Lehmann's and Ritz's bounds from two functions for a Coulomb-plus-linear potential in three dimensions

(a) A particle in three dimensions has H = −∇² + V with V = r/20 − 6/r (ħ²/2m = 1). E₀ < E₁ < … are its levels with angular momentum ℓ = 1. Enclose E₀ and E₁ with 2 × 2 matrices.
(b) As in (a), with V = r/10 − 6/r.

Bounds, including those on roots, are rounded outwards (lower ones down, upper ones up). Percentage gaps come from the rounded numbers as printed.

(a) Writing ψ = rYf(r), with Y a spherical harmonic, makes f a radial function in 5 dimensions, with ∇²f = f″ + 4f′/r and weight r⁴.

The Coulomb potential V₀ = −20/(3r) has levels eₙ = −100/(9(n + 2)²). Since
  r(V − V₀ − 4/11) = r²/20 − 4r/11 + 2/3 = (1/20)(r − 40/11)² + 2/363 ≥ 0
min–max gives E₂ ≥ −25/36 + 4/11 = −131/396 > −1/3.

Put K = H + 1/3, and take χ₁ = φ = e^(−r) and χ₂ = rφ. Then Kχ₁ = (r/20 − 2/3 − 2/r)φ and Kχ₂ = (r²/20 − 2r/3 − 4/r)φ. Averaging over the normalized φ², ⟨rⁿ⁺¹⟩/⟨rⁿ⟩ = (n + 5)/2, so ⟨1/r²⟩ = 1/3, ⟨1/r⟩ = 1/2, ⟨r⟩ = 5/2, ⟨r²⟩ = 15/2, ⟨r³⟩ = 105/4 and ⟨r⁴⟩ = 105. Then
  A₁₁ = (χ₁, Kχ₁) = ⟨r/20 − 2/3 − 2/r⟩ = 1/8 − 2/3 − 1 = −37/24
  A₁₂ = (χ₁, Kχ₂) = ⟨r²/20 − 2r/3 − 4/r⟩ = 3/8 − 5/3 − 2 = −79/24
  A₂₂ = (χ₂, Kχ₂) = ⟨r³/20 − 2r²/3 − 4⟩ = 21/16 − 5 − 4 = −123/16
  B₁₁ = (Kχ₁, Kχ₁) = ⟨r²/400 − r/15 + 11/45 + 8/(3r) + 4/r²⟩ = 3/160 − 1/6 + 11/45 + 4/3 + 4/3 = 3979/1440
  B₁₂ = (Kχ₁, Kχ₂) = ⟨r³/400 − r²/15 + 31r/90 + 17/15 + 8/(3r) + 8/r²⟩ = 21/320 − 1/2 + 31/36 + 17/15 + 4/3 + 8/3 = 16013/2880
  B₂₂ = (Kχ₂, Kχ₂) = ⟨r⁴/400 − r³/15 + 4r²/9 − 2r/5 + 16/3 + 16/r²⟩ = 21/80 − 7/4 + 10/3 − 1 + 16/3 + 16/3 = 921/80
and the overlaps are S = [[1, 5/2], [5/2, 15/2]]. A is negative definite, with determinant 1171/1152.

Write E = −1/3 − s. Ritz's det(A + sS) = 0 is 1440s² − 3216s + 1171 = 0, with roots of at least 1.7752 and 0.458. Lehmann's det(B + sA) = 0 is 8431200s² − 19796280s + 7439279 = 0, with roots of at most 1.8782 and 0.4698. The latter is Ritz's method for 1/K on the vectors Kχ, and gives lower bounds on E₀ and E₁, since K has no third negative level.

So −2.2116 ≤ E₀ ≤ −2.1085 and −0.8032 ≤ E₁ ≤ −0.7913, gaps of 7.5% and 0.87% of the numerical spacing. The uncertified numerical values are −2.16755 and −0.80043.

(b) The Coulomb potential V₀ = −8/r has levels eₙ = −16/(n + 2)². Since
  r(V − V₀ − 8/9) = r²/10 − 8r/9 + 2 = (1/10)(r − 40/9)² + 2/81 ≥ 0
min–max gives E₂ ≥ −1 + 8/9 = −1/9.

Put K = H + 1/9, and take χ₁ = φ = e^(−r) and χ₂ = rφ. Then Kχ₁ = (r/10 − 8/9 − 2/r)φ and Kχ₂ = (r²/10 − 8r/9 − 4/r)φ. Averaging over the normalized φ², ⟨rⁿ⁺¹⟩/⟨rⁿ⟩ = (n + 5)/2, so ⟨1/r²⟩ = 1/3, ⟨1/r⟩ = 1/2, ⟨r⟩ = 5/2, ⟨r²⟩ = 15/2, ⟨r³⟩ = 105/4 and ⟨r⁴⟩ = 105. Then
  A₁₁ = (χ₁, Kχ₁) = ⟨r/10 − 8/9 − 2/r⟩ = 1/4 − 8/9 − 1 = −59/36
  A₁₂ = (χ₁, Kχ₂) = ⟨r²/10 − 8r/9 − 4/r⟩ = 3/4 − 20/9 − 2 = −125/36
  A₂₂ = (χ₂, Kχ₂) = ⟨r³/10 − 8r²/9 − 4⟩ = 21/8 − 20/3 − 4 = −193/24
  B₁₁ = (Kχ₁, Kχ₁) = ⟨r²/100 − 8r/45 + 158/405 + 32/(9r) + 4/r²⟩ = 3/40 − 4/9 + 158/405 + 16/9 + 4/3 = 10147/3240
  B₁₂ = (Kχ₁, Kχ₂) = ⟨r³/100 − 8r²/45 + 239r/405 + 62/45 + 32/(9r) + 8/r²⟩ = 21/80 − 4/3 + 239/162 + 62/45 + 16/9 + 8/3 = 40349/6480
  B₂₂ = (Kχ₂, Kχ₂) = ⟨r⁴/100 − 8r³/45 + 64r²/81 − 4r/5 + 64/9 + 16/r²⟩ = 21/20 − 14/3 + 160/27 − 2 + 64/9 + 16/3 = 6887/540
and the overlaps are S = [[1, 5/2], [5/2, 15/2]]. A is negative definite, with determinant 2911/2592.

Write E = −1/9 − s. Ritz's det(A + sS) = 0 is 3240s² − 7704s + 2911 = 0, with roots of at least 1.906 and 0.471. Lehmann's det(B + sA) = 0 is 9431640s² − 23898924s + 9827107 = 0, with roots of at most 2.018 and 0.517.

So −2.130 ≤ E₀ ≤ −2.017 and −0.629 ≤ E₁ ≤ −0.582, gaps of 7.7% and 3.2% of the numerical spacing. The uncertified numerical values are −2.0867 and −0.6141.